Particular solutions in a convex pentagon

The vertices are A(0, 0), B(5, 0), C(4, 2), D(3, 2) and E(1, 1), anticlockwise. Enclose the lowest eigenvalues of the continuum −∇² with hard walls.

Bounds are rounded outwards (lower ones down, upper ones up), and the relative error ε is rounded up.

In polar coordinates about a corner, with θ = 0 on the next side and continuous across the polygon, write [ν] = J_ν(1.98r) sin νθ. If ν is a multiple of 180°/angle, this vanishes on both adjacent sides. The sum u of the terms below solves −∇²u = 1.98²u exactly, and is fitted to be small on the walls. Every fit starts from an accurate finite-element estimate of the level.

corner | angle | terms | r, θ at (3.2, 1) | value there
A | 45° | −1.84[4] | 3.353, 17.4° | −0.422
B | 63.43° | −0.25[2.838] + 0.82[5.675] | 2.059, 34.4° | −0.125
C | 116.57° | 1.79[1.544] + 0.62[3.088] + 1.14[4.633] | 1.281, 51.3° | 0.930
D | 153.43° | 1.61[1.173] + 0.68[2.346] + 0.76[3.519] + 0.36[4.693] | 1.020, 74.7° | 0.861
E | 161.57° | 0.34[1.114] − 0.26[2.228] − 0.2[3.342] + 0.65[4.456] − 1.15[5.571] | 2.200, 135.0° | −0.245

side | u at its midpoint, corner by corner | proved bound on its size along the side
AB | −0.498 + 0.223 + 0.281 = 0.006 | 0.025
BC | 0.3836 + 0.0780 − 0.4566 = 0.0050 | 0.019
CD | 0.1625 + 0.0715 − 0.2303 = 0.0037 | 0.0069
DE | −0.3843 − 0.1061 + 0.4942 = 0.0038 | 0.0087
EA | −0.0552 − 0.0037 + 0.0563 = −0.0026 | 0.0040

On the disc of radius 0.95 about (3.2, 1), the angular mean of u is 0.999 J₀(1.98r), whose square integrates to 0.999²π×0.95²(J₀² + J₁²), with J₀ = 0.293 and J₁ = 0.582 at the rim. So ‖u‖ ≥ 1.09. Then ε = (wall maximum)√area/‖u‖ ≤ 0.025√6.5/1.09 ≤ 0.059, and Moler–Payne puts a level between 1.98²/(1 ± ε), in [3.70, 4.17]. It is λ₁, since finite elements prove λ₂ ≥ 6.95. Longer sums, with the wavenumber refitted, give:

terms | relative error ε | lower | upper | time
16 | 0.018 | 3.88 | 4.03 | 0.2 s
24 | 0.0033 | 3.940 | 3.967 | 0.3 s
32 | 0.00020 | 3.9529 | 3.9546 | 0.4 s
40 | 4.7×10⁻⁵ | 3.95358 | 3.95396 | 0.3 s
48 | 3.3×10⁻⁶ | 3.953754 | 3.953781 | 0.4 s

With one corner left out and all 32 terms placed at the others, ε is 0.036 without D (ν = 1.173), 0.011 without C (ν = 1.544), 0.0066 without E (ν = 1.114), 0.0031 without A (ν = 4) and 0.00022 without B (ν = 2.838).

Higher levels are enclosed in the same way, and numbered by finite-element bounds on their neighbours.

level | the one before ≤ | the next ≥ | ε, 48 terms | enclosure
2 | 3.96 | 10.3 | 1.5×10⁻⁵ | 7.03083 to 7.03105
3 | 7.04 | 11.9 | 3.5×10⁻⁵ | 10.54480 to 10.54555
4 | 10.6 | 14.9 | 2.6×10⁻⁵ | 12.14590 to 12.14654